Contact forces on a line: energy bounds for AABBC with masses 1 : 1 : 2

Particles on a continuous line, at zero total momentum, have H = Σpᵢ²/2mᵢ − Σgᵢⱼ δ(xᵢ − xⱼ), with ħ = 1, masses m_A = 1, m_B = 1 and m_C = 2, and couplings g_AA = 2, g_AB = 4, g_AC = 2, g_BB = −1 and g_BC = 2. Like particles are bosons. Bound the bottom E of the spectrum of AABBC, and test its stability.

Bounds given as decimals are rounded outwards (lower ones down, upper ones up), and decimal values of ε down. Percentages come from the printed numbers.

Pairs. If the kinetic energy is shared out as Σaᵢⱼpᵢⱼ², with pᵢⱼ conjugate to xᵢ − xⱼ, each attractive pair contributes at least −g²/4a. With μ the reduced mass, the naive a = 1/(8μ) drops the pairs' overall motion, and Hall and Post's a = (mᵢ + mⱼ)/(2μΣm) does not. Their optimized version also mixes spectators' momenta into each pᵢⱼ (particles are numbered alphabetically). Percentages are gaps to the best upper bound, relative to its size.
The attractive pairs AA, AB, AC and BC get a = (1/4, 1/4, 3/16, 3/16) and E ≥ −4 + 4 × (−16) + 2 × (−16/3) + 2 × (−16/3) = −268/3 (143%), or a = (1/3, 1/3, 3/8, 3/8) and E ≥ −3 + 4 × (−12) + 2 × (−8/3) + 2 × (−8/3) = −185/3 (68%). With p₁₂ = (p₁ − p₂)/2, p₁₃ = (p₁ − p₃)/2 − (1/82)p₂ + (4/41)p₄ + (1/41)p₅, p₁₅ = (p₁ − p₅)/2 − (1/19)p₂ − (1/76)(p₃ + p₄) and p₃₅ = (p₃ − p₅)/2 − (3/80)(p₁ + p₂) − (9/80)p₄, the shares can be a = (0.2544, 0.5568, 0.2639, 0.2716), rounded down, and E ≥ −47.61 (30%).

Orderings. Cut space into the orderings of the particles, and split each contact's g into shares y and y′ for the two orderings that meet there. In one ordering, give the particles numbers u that step up by y from left to right. Completing the squares |∂ᵢΨ + 2mᵢuᵢΨ|², with Σmu shifted to 0, absorbs those shares and leaves the energy ε = −2[Σmu² − (Σmu)²/Σm], so E ≥ min ε. One choice is y = g/2. Another is Barta's, 2mᵢuᵢ = −∂ᵢ ln ψ for ψ = exp(−Σκᵢⱼ|xᵢ − xⱼ|) with κ = μg, and then ε is ψ's local energy. Mirror images are counted together.
Here κ = 1 (AA), 2 (AB), 4/3 (AC), −1/2 (BB) and 4/3 (BC).
ordering | ε for y = g/2 | 2mu from ψ | its ε
AABBC | −83/4 | −19/3, −13/3, 19/6, 13/6, 16/3 | −527/12
AABCB | −113/3 | −19/3, −13/3, 19/6, 8/3, 29/6 | −575/12
AACBB | −47/4 | −19/3, −13/3, 0, 35/6, 29/6 | −2093/36
ABABC | −248/3 | −19/3, −5/6, −1/3, 13/6, 16/3 | −359/12
ABACB | −152/3 | −19/3, −5/6, −1/3, 8/3, 29/6 | −407/12
ABBAC | −98/3 | −19/3, −5/6, −11/6, 11/3, 16/3 | −431/12
ABBCA | −14 | −19/3, −5/6, −11/6, 8/3, 19/3 | −527/12
ABCAB | −40 | −19/3, −5/6, 0, 7/3, 29/6 | −1253/36
ABCBA | −40 | −19/3, −5/6, 0, 5/6, 19/3 | −1469/36
ACABB | −293/12 | −19/3, −8/3, −5/3, 35/6, 29/6 | −623/12
ACBAB | −152/3 | −19/3, −8/3, 11/6, 7/3, 29/6 | −455/12
BAABC | −176/3 | −29/6, −7/3, −1/3, 13/6, 16/3 | −287/12
BAACB | −32 | −29/6, −7/3, −1/3, 8/3, 29/6 | −335/12
BABAC | −248/3 | −29/6, −7/3, −11/6, 11/3, 16/3 | −359/12
BACAB | −40 | −29/6, −7/3, 0, 7/3, 29/6 | −1037/36
BBAAC | −119/4 | −29/6, −35/6, 5/3, 11/3, 16/3 | −527/12
Halving is limited by ABABC, where u = (0, 2, 4, 6, 7) and E ≥ −2[154 − 26²/6] = −248/3 (125%). Barta's choice is limited by AACBB, and gives E ≥ −2093/36 (58%).

Best shares. Maximizing min ε, with y + y′ ≥ g at each contact, is a convex problem, whose solution is rounded here. The last column compares its multipliers with the orderings' probabilities in the best one-term trial state, each rounded so that they add up to 1.
ordering | y | ε | probability
AABBC | 1, 3.2, −0.5, 0.65 | −37.10 | 0.052 / 0.050
AABCB | 1, 2.9, −0.26, 1.35 | −36.95 | 0.069 / 0.059
AACBB | 1, 1.73, 2.26, −0.5 | −37.24 | 0.061 / 0.048
ABABC | 2.33, 0.8, 1.39, 0.39 | −37.07 | 0.059 / 0.066
ABACB | 2.11, 1.1, 0.8, 1.61 | −37.18 | 0.077 / 0.078
ABBAC | 2.65, −0.5, 2.61, −0.06 | −37.14 | 0.056 / 0.059
ABBCA | 2.74, −0.5, 1.5, 2.06 | −37.14 | 0.063 / 0.058
ABCAB | 2.21, 0.81, 1.2, 1.5 | −37.02 | 0.083 / 0.083
ABCBA | 2.5, 0.5, 0.5, 2.5 | −37.00 | 0.037 / 0.034
ACABB | 1.89, 0.27, 2.97, −0.5 | −36.97 | 0.064 / 0.052
ACBAB | 2.02, 1.19, 1.03, 1.26 | −37.17 | 0.072 / 0.069
BAABC | 1.67, 1, 1.8, 0.2 | −37.23 | 0.064 / 0.079
BAACB | 1.89, 1, 0.94, 1.8 | −37.08 | 0.081 / 0.093
BABAC | 1.35, 0.92, 2.2, −0.02 | −36.91 | 0.062 / 0.070
BACAB | 1.79, 1.06, 1.06, 1.79 | −36.99 | 0.044 / 0.049
BBAAC | −0.5, 3.08, 1, 0.11 | −37.23 | 0.056 / 0.053
So E ≥ −37.24, and with six decimals in y, E ≥ −37.09 (1.0%, 0.1 s).

Upper bounds. The state exp(−Σ c × gap between neighbours) is continuous if each rate c depends only on the two groups that the gap separates, and an ordering then has weight Π1/c, as does its mirror image.
Barta's ψ has c = 19/3 (A|ABBC), 29/6 (B|AABC), 16/3 (C|AABB), 32/3 (AA|BBC), 43/6 (AB|ABC), 9 (AC|ABB), 32/3 (BB|AAC) and 15/2 (BC|AAB), and the weighted mean of its ε gives E ≤ −36.09. Rates (6.1, 5.1, 6, 10, 7.6, 9.1, 10, 8.1) give −36.56, and a sum of six such terms gives −36.72 (8.3 s).

Result. The same method bounds the fragments, whose energies are the break-up thresholds. For the whole cluster, −37.09 ≤ E ≤ −36.72. The thresholds obey E(AABB) ≥ −22.37, E(AABC) ≥ −20.79, E(ABBC) ≥ −15.64 and E(AAB) + E(BC) ≥ −12.83, and the rest are no lower than the last, so AABBC is stable by at least 14.